Saturation field of competing exchange on the pendant-spin prismatic pentagonal lattice, J = (−1, 1, 1, 0.6, 0.8)

Spins 1/2 sit on the infinite prismatic pentagonal lattice with one extra site hanging from every site. Its 2D cell has six sites (A, B1, B2, C1, C2, D), and B2(−1,0) is B2 shifted by (−1,0) cells. Each cell's eight bonds form five symmetry classes:
class 1, J₁ = −1: B1–B2, B1–B2(−1,0) (making chains)
class 2, J₂ = 1: A–B1, A–B2(0,−1) (making three-site paths)
class 3, J₃ = 1: A–A(1,0) (making chains)
class 4, J₄ = 0.6: B1–C1, B2–C2 (to the pendant sites, making dimers)
class 5, J₅ = 0.8: A–D (to the pendant sites, making dimers)
H = Σ J Sᵢ·Sⱼ − h Σ Sᶻᵢ counts each bond once, with ħ = 1. Bound h*, the least h at which the fully polarized state is a ground state.

Bounds are rounded outwards (lower ones down, upper ones up). Gaps come from the printed bounds.

Let p₁, p₂, p₃, p₄, p₅ average the singlet projector Π = 1/4 − S·S by class, and n average ν = 1/2 − Sᶻ. A cell's energy exceeds the polarized state's by 2p₁ − 2p₂ − p₃ − 1.2 p₄ − 0.8 p₅ + 6hn. Since 0 ≤ Πᵢⱼ ≤ νᵢ + νⱼ, and the antiferromagnetic couplings sum to 4.8 at A, 1.6 at B1, 0.6 at C1 and 0.8 at D, h* ≤ 4.8.

Give a magnon, or one flipped spin, the amplitudes u = 7, −1, −1, 0, 0, −1 on A, B1, B2, C1, C2, D, changing sign with each step along the first axis. A bond's Π is then (Δu)²/2, and by class Σ(Δu)² is 4, 2 × 8² = 128, 196, 2 × 1² = 2 and 64. So h* ≥ (−4 + 128 + 196 + 0.6 × 2 + 0.8 × 64)/(2 × 52) = 931/260 > 3.580.

This optimized state lies below the polarized one for h under its entry, by interval arithmetic.
state | h* ≥
one magnon, with Bloch phases (179°, 89°) per cell | 3.583
A search for compact bound states of two, three or four magnons found none that beats one magnon.

Spread the coefficients of 2p₁ − 2p₂ − p₃ − 1.2 p₄ − 0.8 p₅ + 6hn over a cluster to make an operator W, perhaps with added terms whose weights cancel over equivalent places. If W ≥ 0, then summing its symmetry copies shows that no state lies below the polarized one, so h* ≤ h. Here is one of 28 clusters tried with tuned weights, the best trade-off of bound and simplicity in its size range:
I, a pentagon with five of its twelve neighbours: A, B1, B2, B1(1,0), A(1,0), A(0,1), C1, C1(1,0), D, D(1,0)
The table has the best h at which a search by Newton's method certified each, to 0.001, with the number of free weights in brackets.
cluster | sites | equal weights | tuned weights | added pair terms | added three-site terms | gap relative to 3.583 | seconds
I | 10 | 4.766 | 3.586 (3) | 3.584 (7) | 3.584 (15) | 0.028% | 1

At h = 3.59, number the sites of I from 1 to 10 and share out these weights evenly:
Π, class 1, total 2: 2 over 2–3, 3–4
Π, class 2, total −2: −2 over 1–2, 4–5; 0 over 3–6
Π, class 3, total −1: −1 over 1–5
Π, class 4, total −1.2: −1.2 over 2–7, 4–8
Π, class 5, total −0.8: −0.8 over 1–9, 5–10
ν, A sites, total 3.59: 3.589 over 1, 5; 0.001 over 6
ν, B sites, total 7.18: 8.034 over 2, 4; −0.854 over 3
ν, C sites, total 7.18: 7.18 over 7, 8
ν, D sites, total 3.59: 3.59 over 9, 10
With 1 to 6 flipped spins, W's lowest levels are 0.0010, 0.0022, 0.0091, 1.6, 3.5, 5.7, and no other sector of flipped spins goes below the least of them. Interval Cholesky factorization proves W ≥ 0.00099 outside the polarized state, where it vanishes, so h* ≤ 3.59. The table's 3.586 comes from a separate certificate at that h, with the weights tuned to seven decimals.

The best upper bound is the table's entry for I with added pair terms, whose certificate isn't printed. So 3.583 ≤ h* ≤ 3.584. The two sides are only 0.001 apart.